17 particles with the Gaussian core exp(−2r²) in a periodic 2D cell

17 identical classical particles lie in a periodic cell of area 17, which is a 60° rhombus. They and their images interact by v(r) = exp(−2r²). Enclose e₀, the least value of the energy per particle e.

Bounds, including those on the frustration, are rounded outwards (lower ones down, upper ones up). Gaps come from the printed bounds.

The edges are 4.431, 4.431, and the wave exp(2πik·x) with indices (n₁ n₂) has k² = q/14.722, where q = n₁² + n₂² − n₁n₂. Take Ewald's split v = s + w with w = v and s = 0, as this Gaussian is wide, and let a hat denote the Fourier transform. Then e = b + ½ Σ s(r) + ½ Σ m ŵ(k). The first sum is over a particle's partners and images, averaged over particles, and the second over k ≠ 0, with m = |Σ exp(2πik·x)|²/289. The constant is b = [ŵ(0) − w(0)]/2 = 0.2854. Both sums are nonnegative, so e₀ ≥ 0.2853.

A Bravais lattice fits if its reciprocal basis has integer indices with determinant ±17. The best found are:
basis | q | first three r (partners) | ½ Σ m ŵ | e, at most
(1 4) (5 3) | 13, 19 | 0.94 (2), 1.136 (2), 1.194 (2) | 0.0242 | 0.3096
(1 3) (6 1) | 7, 31 | 0.69 (2), 1.379 (2), 1.451 (2) | 0.1505 | 0.436
(1 2) (9 1) | 3, 73 | 0.451 (2), 0.903 (2), 1.354 (2) | 0.603 | 0.889
(1 0) (9 17) | 1, 217 | 0.261 (2), 0.521 (2), 0.782 (2) | 1.62 | 1.91
The best of 304 numerical descents is lower by 0.0017. A particle's nearest partners average 0.35 at 0.89, 0.71 at 0.96, 0.35 at 0.99, 0.35 at 1.07, 0.71 at 1.08 and 0.71 at 1.10, and its verified energy gives e₀ ≤ 0.3079.

Following Delsarte and Yudin, move a function g(x) = Σ g_k cos(2πk·x)/17 from the first sum to the second. Both stay nonnegative if g lies below s summed over images and g_k ≥ −ŵ(k), and the bound rises by [g₀ − g(0)]/2. Linear programs find g, and Taylor bounds on boxes prove the inequality. Gaps are relative to the 0.0225 between b and the upper bound. Unused waves have g_k = 0, so their ½ Σ m ŵ is dropped, which is listed for the best trial on the same scale. The relaxed (dual) optimum can give an unused wave an impossible m ≤ −0.002, and the first with k² < 5.5 is named.
q up to | waves | lower bound | gap | dropped | violated | seconds
4 | 18 | no gain | – | 89% | – | 0.04
9 | 36 | no gain | – | 82% | – | 0.04
16 | 60 | 0.2961 | 52% | 6.6% | m(5 5) = −0.026 | 0.09
31 | 120 | 0.3020 | 26% | under 0.1% | m(7 4) = −0.050 | 0.2
49 | 186 | 0.3022 | 25% | under 0.1% | m(8 6) = −0.086 | 0.2
73 | 264 | 0.3022 | 25% | under 0.1% | m(10 7) = −0.023 | 0.2
So 0.3022 ≤ e₀ ≤ 0.3079.

Some waves of the best certificate, with m averaged over those related by symmetry (uncertified; 0 means zero within the solvers' tolerance):
indices | number | q | k | ŵ | ŵ + g_k | m, relaxed | m, trial
(1 1) | 6 | 1 | 0.261 | 1.12 | 1.01 | 0 | 0.0001
(2 1) | 6 | 3 | 0.451 | 0.575 | 0.491 | 0 | 5×10⁻⁶
(2 2) | 6 | 4 | 0.521 | 0.411 | 0.340 | 0 | 0.0016
(3 2) | 12 | 7 | 0.690 | 0.150 | 0.104 | 0 | 4×10⁻⁵
(3 3) | 6 | 9 | 0.782 | 0.0769 | 0.0444 | 0 | 0.0061
(4 2) | 6 | 12 | 0.903 | 0.0281 | 0.00748 | 0 | 0.022
(4 3) | 12 | 13 | 0.940 | 0.0201 | 0.00425 | 0 | 0.010
(4 4) | 6 | 16 | 1.042 | 0.00736 | 0 | 0.63 | 0.63
(5 3) | 12 | 19 | 1.136 | 0.00269 | 0 | 0.18 | 0.061
(5 4) | 12 | 21 | 1.194 | 0.00138 | 0 | 0.0038 | 0.047
(5 5) | 6 | 25 | 1.303 | 0.000360 | 0.00029 | 0 | 0.071
Over all waves, and from unrounded values, the trial's ½ Σ (ŵ + g_k) m is 72% of the gap, with 29% from (2 2), and its pairs' s − g is the rest.

The infinite triangular crystal has e = 0.30119. This cell provably frustrates it, by between 0.0010 and 0.0068 per particle.